Bounds on the lowest ²Σ⁺ and ⁴Σ⁺ levels of Li₃H⁷⁺ (line with spacings R, 2R/3 and R, R = 1 bohr)

Three electrons move in the continuum around fixed nuclei: Li(1), Li(2), H and Li(3) lie on a line in that order, with spacings R, 2R/3 and R, where R = 1. In atomic units Ĥ = h₁ + h₂ + h₃ + 1/r₁₂ + 1/r₁₃ + 1/r₂₃, with h = −∇²/2 − 3/r_Li(1) − 3/r_Li(2) − 1/r_H − 3/r_Li(3). Energies omit the nuclear repulsion, 3/0.6667 + 3/1 + 9/1 + 3/1.6667 + 9/1.6667 + 9/2.6667 ≈ 27.075. The point group is C∞v, of whose rotations about the z axis only multiples of 45° are used to sort the states. In each of the sectors ²Σ⁺ (totally symmetric) and ⁴Σ⁺, the levels are E₀ ≤ E₁ ≤ …, with each multiplet counted once. Enclose E₀.

Bounds are rounded outwards (lower ones and ρ down, upper ones up). Percentage gaps come from the printed numbers.

The simplest bound unites the centres. With the hydrogen-like g_A = −∇²/2 − 10/r_A, h = (3/10)g_Li(1) + (3/10)g_Li(2) + (1/10)g_H + (3/10)g_Li(3), so dropping the repulsion and filling each g's shells gives at least −112.5 for doublets (1s² 2s) and −75 for quartets (1s 2s 2p). The states of h below −2.44 are counted by the eigenvalues above 1 of its Birman–Schwinger kernel. Expanding that in 2024 Sturmians, with a bound on the rest, shows that eigenvalue number 27 is at most 0.973, so there are only 26: 10×σ + 5×π + 2×δ + φ. Gaussian orbitals |i⟩ approximate those, and 2×π + 3×σ more allow for correlation. Bounds on their residuals prove h ≥ Σ eᵢ|i⟩⟨i| − 2.44(1 − P), where P projects on all 33. These are the main ones used below, with their radius about the centre of charge, their mean inverse distance from each kind of centre (which shows where they sit) and their e:

orbital | √⟨r²⟩ | ⟨1/r_Li(1)⟩ | ⟨1/r_Li(2)⟩ | ⟨1/r_H⟩ | ⟨1/r_Li(3)⟩ | e
1σ | 0.718 | 1.30 | 2.82 | 1.38 | 0.59 | −10.932
2σ | 1.25 | 1.99 | 1.09 | 1.10 | 1.15 | −8.907
3σ | 1.37 | 1.17 | 1.03 | 0.99 | 2.18 | −8.391
1π | 1.16 | 0.82 | 1.13 | 0.95 | 0.58 | −5.785
4σ | 1.2 | 0.80 | 1.32 | 1.56 | 1.24 | −5.708
5σ | 1.5 | 0.83 | 0.92 | 0.86 | 0.51 | −4.644
1δ | 1.7 | 0.57 | 0.69 | 0.66 | 0.50 | −3.693
1φ | 2.4 | 0.42 | 0.47 | 0.46 | 0.40 | −2.508

Without repulsion a configuration has its bare energy, the sum of its e. Bazley's projection restores part of the repulsion: by Cauchy–Schwarz, 1/r₁₂ is at least the operator that is (Q r₁₂ Q)⁻¹ on a set Q of orbital pairs and 0 elsewhere. One use of it is to split Ĥ into pairs, as half the sum of hᵢ + hⱼ + 2/rᵢⱼ. Each term is then above −18.419 (³Σ⁺) as a triplet and −19.070 (¹Σ⁺) as a singlet. That gives (3/4)(−18.419 − 19.070) ≥ −28.117 for doublets, which have on average 3/2 pairs of each kind, and (3/2)(−18.419) ≥ −27.629 for quartets, whose three pairs are all triplets. With the three projected repulsions kept together, a state with an electron outside P is only known to lie above the other two electrons' bound plus that electron's −2.44. That is a ceiling on the bounds, at −20.361 − 2.44 = −22.801 for doublets and −19.077 − 2.44 = −21.517 for quartets. With all pairs in Q, the sectors with the lowest bounds are:

sector | lowest configuration | bare | configurations | E₀ ≥
²Σ⁺ | (1σ)² 2σ | −10.932 − 10.932 − 8.907 = −30.771 | 1558 | −27.802
²Π | (1σ)² 1π | −10.932 − 10.932 − 5.785 = −27.649 | 2076 | −24.442
²Δ | (1σ)² 1δ | −10.932 − 10.932 − 3.693 = −25.557 | 1436 | −22.896
²Φ | (1σ)² 1φ | −10.932 − 10.932 − 2.508 = −24.372 | 916 | ceiling
⁴Σ⁺ | 1σ 2σ 3σ | −10.932 − 8.907 − 8.391 = −28.230 | 628 | −26.235
⁴Π | 1σ 2σ 1π | −10.932 − 8.907 − 5.785 = −25.624 | 959 | −23.371
⁴Δ | 1σ 2σ 1δ | −10.932 − 8.907 − 3.693 = −23.532 | 650 | −21.682
⁴Σ⁻ | 1σ (1π)² | −10.932 − 5.785 − 5.785 = −22.502 | 472 | ceiling
⁴Φ | 1σ 2σ 1φ | −10.932 − 8.907 − 2.508 = −22.347 | 409 | ceiling

The next bare energies in ²Σ⁺ are (1σ)² 3σ at −30.255, 1σ (2σ)² at −28.746 and 1σ 2σ 3σ at −28.230. The next bare energies in ⁴Σ⁺ are 1σ 2σ 4σ at −25.547, 1σ 3σ 4σ at −25.031 and 1σ 2σ 5σ at −24.483. With Q limited to pairs of the lowest orbitals (37 s in all), the ceiling and the first two levels' bounds are:

orbitals | ²Σ⁺ ceiling | E₀ ≥ | E₁ ≥ | ⁴Σ⁺ ceiling | E₀ ≥ | E₁ ≥
2 | −22.991 | −28.943 | −27.920 | −21.764 | −27.515 | −25.033
3 | −22.947 | −27.993 | −27.297 | −21.553 | −26.360 | −24.822
5 | −22.937 | −27.984 | −27.287 | −21.553 | −26.360 | −24.822
7 | −22.890 | −27.906 | −27.205 | −21.533 | −26.290 | −23.367
12 | −22.886 | −27.895 | −27.184 | −21.528 | −26.280 | −23.347
18 | −22.869 | −27.876 | −27.146 | −21.526 | −26.266 | −23.313
26 | −22.866 | −27.870 | −27.133 | −21.524 | −26.258 | −23.290
29 | −22.850 | −27.852 | −27.090 | −21.521 | −26.244 | −23.259
33 | −22.801 | −27.802 | −27.028 | −21.517 | −26.235 | −23.226

For a normalized ψ of K symmetrized correlated Gaussians, λ = ⟨Ĥ⟩ is an upper bound and r = (Ĥ − λ)ψ is the residual. If λ < ρ ≤ E₁, then (Ĥ − E₀)(Ĥ − ρ) ≥ 0, which gives Temple's E₀ ≥ λ − ‖r‖²/(ρ − λ). Even with half its kinetic energy, h is certified to stay above −17.4. So with T the electrons' kinetic energy and any s > 0, Ĥ + c ≥ (T + s)/2 for c = 52.2 + s/2. Dividing the product by Ĥ + c discounts the residual's short wavelengths, and gives the weighted bound E₀ ≥ λ − μ(ρ + c)/(ρ − λ) for a certified μ ≥ 2⟨r|(T + s)⁻¹|r⟩. Both norms are rounded up far enough to cover the rounding of λ.

²Σ⁺ has ρ = −27.028, s = 10 and c = 57.2:

K | λ | ‖r‖² | μ | Temple's bound | weighted bound | seconds
4 | −26.964 | 63.9 | 0.901 | no bound | no bound | 0.3
8 | −27.315 | 50.9 | 0.440 | −204.7 | −73.572 | 0.7
16 | −27.505 | 40.0 | 0.233 | −111.4 | −42.244 | 1.4
32 | −27.604 | 29.0 | 0.114 | −78.0 | −33.576 | 3.3
64 | −27.649 | 19.3 | 0.0454 | −58.8 | −29.855 | 11
128 | −27.666 | 11.5 | 0.0141 | −45.7 | −28.333 | 41
256 | −27.671 | 6.08 | 0.00341 | −37.13 | −27.832 | 170

In the last row ρ − λ = 0.643, so the weighted bound subtracts 0.00341·30.172/0.643 ≤ 0.161.

⁴Σ⁺ has ρ = −23.226, s = 10 and c = 57.2:

K | λ | ‖r‖² | μ | Temple's bound | weighted bound | seconds
4 | −25.682 | 72.8 | 0.767 | −55.4 | −36.292 | 0.3
8 | −25.942 | 51.4 | 0.322 | −44.9 | −29.970 | 0.7
16 | −26.098 | 40.6 | 0.154 | −40.3 | −27.920 | 1.7
32 | −26.155 | 23.9 | 0.0513 | −34.32 | −26.751 | 3.8
64 | −26.175 | 13.2 | 0.0160 | −30.66 | −26.360 | 11
128 | −26.1817 | 7.28 | 0.00349 | −28.65 | −26.2219 | 43
256 | −26.18303 | 3.71 | 0.000765 | −27.44 | −26.19182 | 160

In the last row ρ − λ = 2.95703, so the weighted bound subtracts 0.000765·33.974/2.95703 ≤ 0.00879.

Here are the lower bounds together. In brackets is each one's gap to the best upper bound, relative to the ionization energy (the ion's ground energy, from a separate trial function, less this level's upper bound: −20.254 + 27.671 = 7.417 for ²Σ⁺) and the mean electron repulsion (1.995 for ⁴Σ⁺).

method | ²Σ⁺ | ⁴Σ⁺
united centres | −112.5 (1144%) | −75 (2447%)
bare | −30.771 (42%) | −28.230 (103%)
pairs | −28.117 (6.0%) | −27.629 (72%)
Bazley, 33 orbitals | −27.802 (1.8%) | −26.235 (2.6%)
Temple | −37.13 (128%) | −27.44 (63%)
weighted | −27.832 (2.2%) | −26.19182 (0.44%)
E₀ ∈ | [−27.802, −27.671] | [−26.19182, −26.18303]

⁴Σ⁺ − ²Σ⁺ is in [1.47918, 1.61897], and the first row whose bound on ⁴Σ⁺ proves that order is "pairs". Adding 27.075 for the centres puts ²Σ⁺ above −0.727, at least 12.773 above separated ground-state Li²⁺ + Li²⁺ + Li²⁺ + H⁺ (−9/2 − 9/2 − 9/2 = −13.5). Adding 27.075 for the centres puts ⁴Σ⁺ above 0.883, at least 14.383 above separated ground-state Li²⁺ + Li²⁺ + Li²⁺ + H⁺. The lowest doublet is ²Σ⁺, as the same methods give ²Π ≥ −24.442, ²Δ ≥ −22.896 and at least −22.801 in every other sector. The lowest quartet is ⁴Σ⁺, as the same methods give ⁴Π ≥ −23.371, ⁴Δ ≥ −21.682 and at least −21.517 in every other sector. The last trial functions have these means, which are not bounds (Σ runs over the electrons or their pairs, and equivalent centres are averaged):

state | kinetic energy | r₁₂ | Σ1/rᵢⱼ | Σ1/r_Li(1) | Σ1/r_Li(2) | Σ1/r_H | Σ1/r_Li(3)
²Σ⁺ | 12.513 | 1.55 | 2.665 | 3.708 | 5.588 | 3.617 | 3.782
⁴Σ⁺ | 15.047 | 1.81 | 1.995 | 4.447 | 4.844 | 3.383 | 3.989